Counting the bound states of a well between two plateaus

(a) A particle on the line has H = −d²/dx² + V with V = tanh³x + 8 tanh²x − (1/4) tanh x (ħ²/2m = 1). How many levels E₀ < E₁ < … lie below the continuum? Also enclose the highest of them.
(b) As in (a), with V = 2 tanh³x + 8 tanh²x − (1/4) tanh x.

Bounds are rounded outwards (lower ones down, upper ones up). Gaps and percentages come from the rounded numbers as printed.

(a) Put t = tanh x ∈ (−1, 1), so that t′ = 1 − t² and V = t³ + 8t² − t/4, which tends to 29/4 on the left and 35/4 on the right. The continuum starts at 29/4, which is also the min–max value of any level that doesn't exist.

The Rosen–Morse potential V₀ = 35t²/4 + 5t/8 has levels eₙ = 35/4 − (5/2 − n)² − (25/256)/(5/2 − n)² while 5/2 − n > √5/4, and a continuum from 65/8. Since
  V − V₀ + 7/8 = t³ − 3t²/4 − 7t/8 + 7/8 = (t + 1)[(t − 7/8)² + 7/64] ≥ 0
min–max gives E₂ ≥ 65/8 − 7/8 = 29/4. So there are at most two levels.

Take φ = e^(−x/4) (sech x)^(3/2) and the orthogonal χ = (t + 1/6)φ. Matrix elements are taken as (g, Hh) = ∫(g′h′ + Vgh). Averaging over the normalized φ², (n + 3)⟨tⁿ⁺¹⟩ = n⟨tⁿ⁻¹⟩ − (1/2)⟨tⁿ⟩, so ⟨t⟩ = −1/6, ⟨t²⟩ = 13/48, ⟨t³⟩ = −3/32, ⟨t⁴⟩ = 55/384 and ⟨t⁵⟩ = −49/768. Then
  (φ, Hφ) = ⟨t³ + 41t²/4 + t/2 + 1/16⟩ = −3/32 + 533/192 − 1/12 + 1/16 = 511/192
  (φ, Hχ) = ⟨t⁴ + 143t³/12 + 59t²/24 − 65t/48 − 23/96⟩ = 55/384 − 143/128 + 767/1152 + 65/288 − 23/96 = −371/1152
  (χ, Hχ) = ⟨t⁵ + 175t⁴/12 + 89t³/18 − 317t²/72 − 139t/144 + 529/576⟩ = −49/768 + 9625/4608 − 89/192 − 4121/3456 + 139/864 + 529/576 = 20021/13824
  ‖χ‖² = ⟨t² + t/3 + 1/36⟩ = 13/48 − 1/18 + 1/36 = 35/144
The Ritz values solve (E − 511/192)(E − 20021/3360) = 19663/46080, so E₀ ≤ 19309/4480 − √((22157/13440)² + 19663/46080) < 2.537 and E₁ ≤ 19309/4480 + √((22157/13440)² + 19663/46080) < 6.084. That is below 29/4, so the count is exactly two.

The Rosen–Morse potential V₀ = 204t²/25 + 3t/5 has levels eₙ = 204/25 − (12/5 − n)² − (9/100)/(12/5 − n)² while 12/5 − n > √30/10, and a continuum from 189/25. Since
  V − V₀ + 3/8 = t³ − 4t²/25 − 17t/20 + 3/8 = (t − 3/5)²(t + 959/936) + (361/23400)(t + 12/19)² ≥ 0
min–max gives E₁ ≥ 6031/980 − 3/8 = 11327/1960.

So 5.779 ≤ E₁ ≤ 6.084, a gap of 26% of its binding energy (1.18). Numerically (uncertified) E₁ ≈ 6.0661. On the same scale the lower bound misses it by 24%, and the upper by 1.5%.

(b) Put t = tanh x ∈ (−1, 1), so that t′ = 1 − t² and V = 2t³ + 8t² − t/4, which tends to 25/4 on the left and 39/4 on the right. The continuum starts at 25/4, which is also the min–max value of any level that doesn't exist.

The Rosen–Morse potential V₀ = 70t²/9 + 7t/9 has levels eₙ = 70/9 − (7/3 − n)² − (49/324)/(7/3 − n)² while 7/3 − n > √14/6, and a continuum from 7. Since
  V − V₀ + 3/4 = 2t³ + 2t²/9 − 37t/36 + 3/4 = (t + 1)[2(t − 4/9)² + 115/324] ≥ 0
min–max gives E₂ ≥ 7 − 3/4 = 25/4. So there are at most two levels.

Take φ = e^(−x/2) (sech x)^(5/4) and the orthogonal χ = (t + 2/5)φ. Averaging over the normalized φ², (n + 5/2)⟨tⁿ⁺¹⟩ = n⟨tⁿ⁻¹⟩ − ⟨tⁿ⟩, so ⟨t⟩ = −2/5, ⟨t²⟩ = 2/5, ⟨t³⟩ = −4/15, ⟨t⁴⟩ = 4/15 and ⟨t⁵⟩ = −8/39. Then
  (φ, Hφ) = ⟨2t³ + 153t²/16 + t + 1/4⟩ = −8/15 + 153/40 − 2/5 + 1/4 = 377/120
  (φ, Hχ) = ⟨2t⁴ + 929t³/80 + 213t²/40 − 3t/5 − 2/5⟩ = 8/15 − 929/300 + 213/100 + 6/25 − 2/5 = −89/150
  (χ, Hχ) = ⟨2t⁵ + 1173t⁴/80 + 1097t³/100 − 38t²/25 − 41t/25 + 16/25⟩ = −16/39 + 391/100 − 1097/375 − 76/125 + 82/125 + 16/25 = 24617/19500
  ‖χ‖² = ⟨t² + 4t/5 + 4/25⟩ = 2/5 − 8/25 + 4/25 = 6/25
The Ritz values solve (E − 377/120)(E − 24617/4680) = 7921/5400, so E₀ ≤ 983/234 − √((4957/4680)² + 7921/5400) < 2.592 and E₁ ≤ 983/234 + √((4957/4680)² + 7921/5400) < 5.810. That is below 25/4, so the count is exactly two.

The Rosen–Morse potential V₀ = 70t²/9 + 7t/6 has levels eₙ = 70/9 − (7/3 − n)² − (49/144)/(7/3 − n)² while 7/3 − n > √21/6, and a continuum from 119/18. Since
  V − V₀ + 5/12 = 2t³ + 2t²/9 − 17t/12 + 5/12 = (t − 9/20)²(2t + 91/45) + (43/6000 − t/600) ≥ 0
min–max gives E₁ ≥ 1487/256 − 5/12 = 4141/768.

So 5.391 ≤ E₁ ≤ 5.810, a gap of 93% of its binding energy (0.449). Numerically (uncertified) E₁ ≈ 5.8007. On the same scale the lower bound misses it by 91%, and the upper by 2.1%.